Classical spins with Kitaev and single-ion terms on the kagome lattice, with J₁, K₁, J₂ and A

The infinite kagome lattice consists of the integer points (x, y) with x and y not both even, with metric R² = x² + xy + y². Each site has a classical unit vector S in three dimensions, and each pair of class 1 has the energy J₁ S·S′ + K₁ S_γS′_γ and each pair of class 2 has the energy J₂ S·S′. For the separation (x, y) from S to S′, n is the shortest integer vector along (x + y, −x, −y), and γ is the axis on which n vanishes. Each site adds A(S_x + S_y + S_z)².

class | R² | example | pairs per site
1 | 1 | (1,0) to (0,1) | 2
2 | 3 | (−1,0) to (0,1) | 2

Bound the ground-state energy per site, E₀, for (J₁, K₁, J₂, A) = (−4, −3, −3, 3), (3, 6, 2, 1), (1, −1, −3, 3) and (5, 6, −1, 1).

Decimal bounds are rounded outwards (lower ones down, upper ones up). Gaps come from the printed bounds.

The Luttinger–Tisza method relaxes |S| = 1 on every site to ⟨|S|²⟩ = 1 on average. The energy is then a quadratic form in Fourier modes, so E₀ ≥ min λ(k), where λ is the lowest eigenvalue of Λ = ½ Σ M e^(ik·r), summed over the separations r from one sublattice to another, with M the matrix of a bond S·MS′ (and twice the single-ion matrix at r = 0). Here k·r = ux + vy, and the sublattices are those of (0,1), (1,0) and (1,1). The nonzero upper entries are
Λ(1x,1x) = Λ(1x,1y) = Λ(1x,1z) = Λ(1y,1y) = Λ(1y,1z) = Λ(1z,1z) = Λ(2x,2x) = Λ(2x,2y) = Λ(2x,2z) = Λ(2y,2y) = Λ(2y,2z) = Λ(2z,2z) = Λ(3x,3x) = Λ(3x,3y) = Λ(3x,3z) = Λ(3y,3y) = Λ(3y,3z) = Λ(3z,3z) = A
Λ(1x,2x) = J₁ cos(u−v) + K₁ cos(u−v) + J₂ cos(u+v)
Λ(1x,3x) = Λ(1y,3y) = J₁ cos u + J₂ cos(u−2v)
Λ(1y,2y) = Λ(1z,2z) = J₁ cos(u−v) + J₂ cos(u+v)
Λ(1z,3z) = J₁ cos u + K₁ cos u + J₂ cos(u−2v)
Λ(2x,3x) = Λ(2z,3z) = J₁ cos v + J₂ cos(2u−v)
Λ(2y,3y) = J₁ cos v + K₁ cos v + J₂ cos(2u−v)

Symmetric points of the zone, with some exact eigenvalues, are:
k₁ = (0°, 0°): −J₁ − K₁ − J₂, and eight more
k₂ = (90°, 0°): J₁ − J₂, 0 (×2), J₂ − J₁, 3A, and four more
k₃ = (−60°, 60°): (J₁ + K₁ − 2J₂)/2, and eight more

For (−4, −3, −3, 3), the largest singular value of M is 7 in class 1 and 3 in class 2, and the single-ion term is at least 0, so term by term E₀ ≥ −2·7 − 2·3 = −20.
In floating point, λ = −16.0772, −3.1962, −1.1550 at the symmetric points. The least found is −16.0772, at k₁. A grid of N steps along each reciprocal period misses at most B(2π/N)²/8, where B sums bounds on Λ's second derivatives in those phases. With B = 11, the grids N = 8, 64, 8192 (refined only where needed, in interval arithmetic) each have the least λ = −16.07718, and so prove E₀ ≥ −16.93, −16.091, −16.0772.
Noncoplanar spins with periods (2,0), (0,2), pointing along [1651,−850,−743] at (1,0); [1651,−738,−855] at (0,1); [1571,−872,−878] at (1,1), have energies per site, coupling by coupling, of (−7.9750, −2.1085, −5.9812, 0.0097) and E ≤ −16.0550. So −16.0772 ≤ E₀ ≤ −16.0550. Relative to the size of the upper bound, the gaps were 25% (terms) and 0.14% (Luttinger–Tisza).

For (3, 6, 2, 1), the largest singular value of M is 9 in class 1 and 2 in class 2, and the single-ion term is at least 0, so term by term E₀ ≥ −2·9 − 2·2 = −22.
Here λ = −11, −6.2749, −2.1327 at the symmetric points. The least found is −11, at k₁. With B = 19/2, the grids N = 8, 64, 8192 each have the least λ = −11, and so prove E₀ ≥ −11.74, −11.012, −11.0001.
Coplanar spins with periods (2,0), (0,2), pointing along [1,−1,0] at (1,0); [−1,0,1] at (0,1); [0,1,−1] at (1,1), have energies (−3, −6, −2, 0) and E = −11. So −11.0001 ≤ E₀ ≤ −11. The gaps were 100% (terms) and 0.00091% (Luttinger–Tisza, all from the grid and rounding).

For (1, −1, −3, 3), the largest singular value of M is 1 in class 1 and 3 in class 2, and the single-ion term is at least 0, so term by term E₀ ≥ −2·1 − 2·3 = −8.
Here λ = −4.6908, −4, −6.6708 at the symmetric points. The least found is −6.6755, at k = (118.2°, 59.1°). With B = 8, the grids N = 8, 64, 8192 have the least λ = −6.4370, −6.6755, −6.6755, and so prove E₀ ≥ −7.06, −6.6852, −6.6756, in 0.9 s.
Noncoplanar spins, optimized in the 9-site cell with periods (2,2), (−2,4) (directions not listed), have energies (−0.999768, 0.327394, −5.997886, 0.000662) and E ≤ −6.6695. So −6.6756 ≤ E₀ ≤ −6.6695. The gaps were 20% (terms) and 0.091% (Luttinger–Tisza).

For (5, 6, −1, 1), the largest singular value of M is 11 in class 1 and 1 in class 2, and the single-ion term is at least 0, so term by term E₀ ≥ −2·11 − 2·1 = −24.
Here λ = −10, −11.2749, −9.1536 at the symmetric points. The least found is −11.2749, at k₂. With B = 9, the grids N = 8, 64, 8192 each have the least λ = −11.2749, and so prove E₀ ≥ −11.97, −11.286, −11.2750, in 0.2 s. The eigenvector at (90°, 0°) would need |S|² = (0, 3/2, 3/2) on the sublattices.
Noncoplanar spins, optimized in the 12-site cell with periods (4,0), (0,4) (directions not listed), have energies (−4.9587, −5.9452, −0.9917, 0.8017) and E ≤ −11.0939. So −11.2750 ≤ E₀ ≤ −11.0939. The gaps were 116% (terms) and 1.6% (Luttinger–Tisza).